An entropy bound for a polygonal well

(a) A particle in the plane has H = −∇² + N² (ħ²/2m = 1), where N = max[3x, 2y − 2x, −x − y]. Enclose its lowest energy E₀.
(b) As in (a), with N = max[4x, 2y − 2x, −x − y].
(c) As in (a), with N = max[6x, 2y − 2x, −x − y].

Bounds are rounded outwards (lower ones down, upper ones up). Percentage gaps come from the rounded numbers as printed.

(a) Cut the polygon N ≤ 1 into triangles from the origin. The polygon's sides are
  3x = 1 from (1/3, −4/3) to (1/3, 5/6): area 13/36, |∇N|² = 9
  2y − 2x = 1 from (1/3, 5/6) to (−3/4, −1/4): area 13/48, |∇N|² = 8
  −x − y = 1 from (−3/4, −1/4) to (1/3, −4/3): area 13/24, |∇N|² = 2
So its area is A = 13/36 + 13/48 + 13/24 = 169/144, and |∇N|² has the mean μ = (13/4 + 13/6 + 13/12)/(169/144) = 72/13.

The logarithmic Sobolev inequality and Gibbs's principle give βE₀ ≥ 2 + ln(πβ/Z) for every β > 0, where Z = ∫exp(−βN²) = A/β. The best β makes the right side 2. The logarithmic Sobolev bound is E₀ ≥ 2√(π/A) = 2√(144π/169) = 24√π/13 > 3.27.

The state exp(−aN²/2) has the energy μa + 1/a. The best width of the trial state gives E₀ ≤ 2√μ = 2√(72/13) = 12√26/13 < 4.71.

So 3.27 ≤ E₀ ≤ 4.71, a gap of 31% of the upper bound. A grid gives about 3.63 (uncertified).

(b) The polygon's sides are
  4x = 1 from (1/4, −5/4) to (1/4, 3/4): area 1/4, |∇N|² = 16
  2y − 2x = 1 from (1/4, 3/4) to (−3/4, −1/4): area 1/4, |∇N|² = 8
  −x − y = 1 from (−3/4, −1/4) to (1/4, −5/4): area 1/2, |∇N|² = 2
So its area is A = 1/4 + 1/4 + 1/2 = 1, and |∇N|² has the mean μ = (4 + 2 + 1) = 7.

The logarithmic Sobolev bound is E₀ ≥ 2√(π/A) = 2√(π) = 2√π > 3.54.

The best width of the trial state gives E₀ ≤ 2√μ = 2√7 < 5.30.

So 3.54 ≤ E₀ ≤ 5.30, a gap of 33% of the upper bound. A grid gives about 3.97 (uncertified).

(c) The polygon's sides are
  6x = 1 from (1/6, −7/6) to (1/6, 2/3): area 11/72, |∇N|² = 36
  2y − 2x = 1 from (1/6, 2/3) to (−3/4, −1/4): area 11/48, |∇N|² = 8
  −x − y = 1 from (−3/4, −1/4) to (1/6, −7/6): area 11/24, |∇N|² = 2
So its area is A = 11/72 + 11/48 + 11/24 = 121/144, and |∇N|² has the mean μ = (11/2 + 11/6 + 11/12)/(121/144) = 108/11.

The logarithmic Sobolev bound is E₀ ≥ 2√(π/A) = 2√(144π/121) = 24√π/11 > 3.86.

The best width of the trial state gives E₀ ≤ 2√μ = 2√(108/11) = 12√33/11 < 6.27.

So 3.86 ≤ E₀ ≤ 6.27, a gap of 38% of the upper bound. A grid gives about 4.41 (uncertified).